Orientation of FBS in 150 kV/cm and 50 GW/cm²

Treat FBS as a rigid linear rotor with B = 4.939 GHz. A static field of 150 kV/cm acts on its dipole of 1.12 D, and a nonresonant laser of 50 GW/cm², polarized along that field, acts on its polarizability anisotropy of 2.3 Å³ (B3LYP/def2-TZVPPD). The coupling is 0.5034 GHz per D·kV/cm and 0.3163 GHz per Å³·GW/cm². In units of B, rounded, with constants dropped and nuclear spin ignored,

H = J² − 17.1 cos θ − 7.36 cos²θ,

where θ is the angle between axis and field. The angular momentum J has projection M = 1 on the field. Bound the lowest energy E in this sector, and its ⟨cos θ⟩. All claims are about this model, not about experiment.

Bounds, including derived ones and the tabulated min U and max U, are rounded outwards (lower ones down, upper ones up). Slacks come from the printed numbers.

Put c = cos θ and write the state's θ dependence as (1 − c²)^(1/2)f(c). Then H takes f to −(1 − c²)f″ + 4cf′ + (2 − 17.1c − 7.36c²)f. Dropping the derivatives gives E ≥ −22.46, from c = 1. The field-free state f = 1 has ⟨c⟩ = 0 and ⟨c²⟩ = 0.2, so E ≤ 0.53.

For f = exp(∫W dc) the local energy is

U = 2 − 17.1c − 7.36c² + 4cW − (1 − c²)(W′ + W²),

and Barta's inequalities put E between its least and greatest values on [−1, 1]. The least is concave in W, so finding a good polynomial W is a convex problem.

W = 3.2 gives U = −8.24 − 4.3c + 2.88c², with minimum −9.845 at c = 0.75.

W = 3.3866 − 0.21c gives U ≈ −9.25906 − 2.13123c + 3.01496c² − 1.42237c³ + 0.0441c⁴, with minima −9.7540 at c = 0.61 and −9.7536 at c = 1.

W = 3.47137 − 0.40154c + 0.1124c² gives U ≈ −9.64887 − 0.651532c + 1.741111c² − 2.023122c³ + 0.928965c⁴ − 0.090266c⁵ + 0.012634c⁶, with minima −9.73749 at c = 0.41 and −9.73755 at c = 0.84.

In the table, Ritz's upper bound uses a polynomial f of one degree more than W. Degree 25 gives E ≤ −9.73494541, which is 10.3 below the field-free state's energy. Slack is the distance from min U up to that bound, relative to 10.3. The moments are those of the dual optimum, an uncertified distribution on the lowest points of U.

degree of W | min U | slack | max U | Ritz | ⟨c⟩ | ⟨c²⟩ | time
0 | −9.85 | 1.1% | −1.0 | −6.0 | 0.735 | 0.541 | 40 ms
1 | −9.754 | 0.18% | −2.6 | −8.73 | 0.724 | 0.555 | 60 ms
2 | −9.7376 | 0.026% | −4.2 | −9.54 | 0.723 | 0.558 | 90 ms
3 | −9.73558 | 0.0062% | −5.3 | −9.712 | 0.723 | 0.558 | 100 ms
5 | −9.734988 | 0.00041% | −7.1 | −9.734846 | 0.723 | 0.558 | 200 ms
7 | −9.7349500 | 4.5×10⁻⁵% | −8.3 | −9.73494528 | 0.723 | 0.558 | 300 ms

The state of degree 25 has ⟨c⟩ = 0.723 and ⟨c²⟩ = 0.558. Altogether −9.7349500 ≤ E ≤ −9.73494541, or about −48.08 GHz for FBS. Barta's lower bound is closer than Ritz's upper one at degree 0, 1, 2, 3 and 5. The constant W = 17.1/4 would make U flat, and the bound exact, if the cos²θ coupling were W² ≈ 18.3 in place of 7.36.

E is concave in the coupling x = 17.1 of cos θ, with slope −⟨cos θ⟩. Lower bounds on either side (each from its own W), with the Ritz bound at x (rounded up), therefore enclose the slope. W of degree 0 gives E ≥ −7.67 at x = 14.1 and E ≥ −12.08 at 20.1, so (−7.67 + 9.73)/3 ≤ ⟨cos θ⟩ ≤ (−9.73 + 12.08)/3, or 0.686 ≤ ⟨cos θ⟩ ≤ 0.784. W of degree 1 gives E ≥ −7.609 at x = 14.1 and E ≥ −11.952 at 20.1, so (−7.609 + 9.734)/3 ≤ ⟨cos θ⟩ ≤ (−9.734 + 11.952)/3, or 0.708 ≤ ⟨cos θ⟩ ≤ 0.740. W of degree 7 gives E ≥ −9.713275 at x = 17.07 and E ≥ −9.756632 at 17.13, so (−9.713275 + 9.734945)/0.03 ≤ ⟨cos θ⟩ ≤ (−9.734945 + 9.756632)/0.03, or 0.72233 ≤ ⟨cos θ⟩ ≤ 0.72290. The mean dipole of FBS along the field is between 0.80900 and 0.80965 D.

Gaps and ratios use the printed bounds unless stated. Intermediate decimals and uncertified values are each rounded from full precision. The final lower bound is the table's at degree 7.